Weighted clusters for the SU(4) Heisenberg model on a modulated simple cubic lattice, J = (1, 0.4, 0.2, 0.8)

SU(4) spins, each with four colours, sit on an infinite simple cubic lattice with a periodic pattern of couplings. Its 3D cell has four sites (A1 to A4), and A2(0,−1,0) is A2 shifted by (0,−1,0) cells. Each cell's twelve bonds form four symmetry classes:
class 1, J₁ = 1: A1–A2(0,−1,0), A3–A4 (making dimers)
class 2, J₂ = 0.4: A1–A3(1,0,1), A1–A4, A2–A3, A2–A4(0,1,1) (making chains)
class 3, J₃ = 0.2: A1–A2(1,0,0), A3–A4(−1,1,0) (making dimers)
class 4, J₄ = 0.8: A1–A2, A1–A2(1,−1,0), A3–A4(−1,0,0), A3–A4(0,1,0) (making chains)
H = Σ J Pᵢⱼ counts each bond once. Pᵢⱼ swaps two sites' colours. Bound the ground-state energy per site, e.

Bounds are rounded outwards (lower ones down, upper ones up). Gaps and percentages come from the printed numbers.

Let p₁, p₂, p₃, p₄ be the means of ⟨P⟩ over each class. Then e = 0.5 p₁ + 0.4 p₂ + 0.1 p₃ + 0.8 p₄. The contents of Young diagrams with at most four rows show p₁ ≥ −1 on a bond, p₁ + p₃ + 2p₄ ≥ −3 on a four-arm star (A1, A2, A2(1,0,0), A2(0,−1,0), A2(1,−1,0)), p₁ + p₂ + 2p₄ ≥ −3 on a four-arm star (A1, A2, A4, A2(0,−1,0), A2(1,−1,0)) and p₁ + 2p₂ + 2p₄ ≥ −3 on a five-arm star (A1, A2, A4, A2(0,−1,0), A2(1,−1,0), A3(1,0,1)). Multiplying by 0.1, 0.1, 0.2 and 0.1 and summing gives e ≥ −1.3000.

Any state bounds e from above. These repeat a unit along the given cell vectors, perhaps with commuting or disjoint gates on top, so that interval arithmetic can evaluate them on the infinite lattice.
optimized unit | repeated by | e ≤
four unentangled spins | (1,0,0) (0,1,0) (0,0,1) | 10⁻⁶
two 8-site clusters | (2,0,0) (1,0,1) (0,2,0) | −0.5230
two 8-site clusters joined by four 2-site gates | (2,0,0) (1,0,1) (0,2,0) | −0.5625

For Anderson's cluster bound, spread one cell's total couplings, 2 for p₁, 1.6 for p₂, 0.4 for p₃ and 3.2 for p₄, over the matching terms in a cluster, to make an operator W. Averaged over its symmetry copies, ⟨W⟩ = 4e in the ground state, so e ≥ λ/4 for its lowest eigenvalue λ. The weights can be tuned, and other terms added with weights that cancel over equivalent places, since neither changes that average. These are three of 16 clusters tried with tuned weights, each the best trade-off of bound and simplicity in its size range, except II, picked as a weaker contrast:
I, A1 with five of its six neighbours and two further sites: A1, A2(0,−1,0), A2, A2(1,−1,0), A4, A3(1,0,1), A1(−1,0,0), A1(0,−1,0)
II, a class-3 bond with six of its ten neighbours: A1, A2(1,0,0), A2(0,−1,0), A1(1,1,0), A4, A3(1,0,0), A3(1,0,1), A4(1,1,1)
III, a class-1 bond with eight of its ten neighbours: A1, A2(0,−1,0), A2, A1(−1,0,0), A1(0,−1,0), A2(1,−1,0), A4, A3(0,−1,0), A4(0,0,1), A3(1,0,1)

The table has certified lower bounds on e, with the number of free weights in brackets. The gap is from a row's best bound to the best trial state's energy, relative to 1.0125, that state's depth below the infinite-temperature energy 0.45.
cluster | sites | bonds by class | equal weights | tuned weights | added pair terms | added three-site terms | gap | seconds
I | 8 | 1+2+2+4 | −1.0964 | −1.0681 (1) | −1.0588 (4) | −1.0552 (10) | 49% | 0.6
II | 8 | 2+4+1+2 | −1.4768 | none free | none free | none free | 90% | <0.1
III | 10 | 1+4+2+6 | −1.1368 | −1.0428 (1) | −1.0259 (2) | not run | 46% | 3
On III, tuned weights close 16% of the gap from −1.1368 and added pair terms 2.9%.

Number the sites of III from 1 to 10. Each row's terms share its weight evenly.
for | terms | equal weight | mean in a ground state of that W | tuned weight
p₁ | 1–2 | 2 | −0.950 | 2
p₂ | 1–7, 1–10, 2–8, 2–9 | 1.6 | −0.179 | 1.6
p₃ | 3–4, 5–6 | 0.4 | −0.968 | 0.4
p₄ | 1–3, 1–6, 2–4, 2–5 | 32/15 | −0.430 | 2.9
p₄ | 7–8, 9–10 | 16/15 | −0.988 | 0.3
Equal weights let p₄ be −0.988 on 7–8 but −0.430 on the equivalent 1–3. Tuning gives these two terms the weights 0.15 and 0.73, and both means become −0.745 in a mixture of the tuned W's lowest states. For the Young diagrams [4,4,1,1], [3,3,2,2], [4,3,2,1], [4,2,2,2], [3,3,3,1], W's lowest levels are −4.1710, −4.1710, −4.1009, −4.0648, −4.0123, and no other sector goes below the least of them. With these rounded weights, interval Cholesky factorization proves W ≥ −4.1711, so e ≥ −1.0428.

That optimum still tells apart operators that the lattice makes equivalent. Added terms equalize the set below.
added terms | mean beforehand | weight
P on 1–8, 1–9, 2–7, 2–10 | 0.380 | 0.149
P on 3–7, 4–9, 5–8, 6–10 | −0.295 | −0.149
The five earlier weights are now 2, 1.6, 0.4, 3.177, 0.023. With this rounding, W ≥ −4.1038, so e ≥ −1.0260, a gain of 0.0168. The table's −1.0259 comes from a separate certificate, with the weights tuned to seven decimals.

The best lower bound is the table's entry for III with added pair terms, whose certificate isn't printed. So −1.0259 ≤ e ≤ −0.5625, which is 0.5625 to 1.0259 below the unentangled state's 0.
uncertified mean | optimum of cluster III | best trial state | difference × coefficient in e
p₁ | −0.7588 | −0.8246 | −0.0329
p₂ | −0.1697 | 0.1971 | 0.1467
p₃ | −0.6346 | 0.3409 | 0.0976
p₄ | −0.6439 | −0.3290 | 0.2519
The last column adds up to 0.4633, which differs from cluster III's gap of 0.4634 owing to rounding.

Retuning cluster I, without added terms, at other values of J₃ gives these bounds, beside its uncertified means:
J₃ | e ≥ | p₁ | p₂ | p₃ | p₄
−0.4 | −1.1863 | −0.88 | −0.33 | 0.94 | −0.54
−0.2 | −1.1059 | −0.53 | −0.32 | 0.56 | −0.82
0 | −1.0644 | −0.48 | −0.37 | 0.24 | −0.85
0.4 | −1.1568 | −0.92 | −0.40 | −0.95 | −0.44
0.6 | −1.2526 | −0.93 | −0.40 | −0.96 | −0.42
1 | −1.4467 | −0.94 | −0.40 | −0.98 | −0.41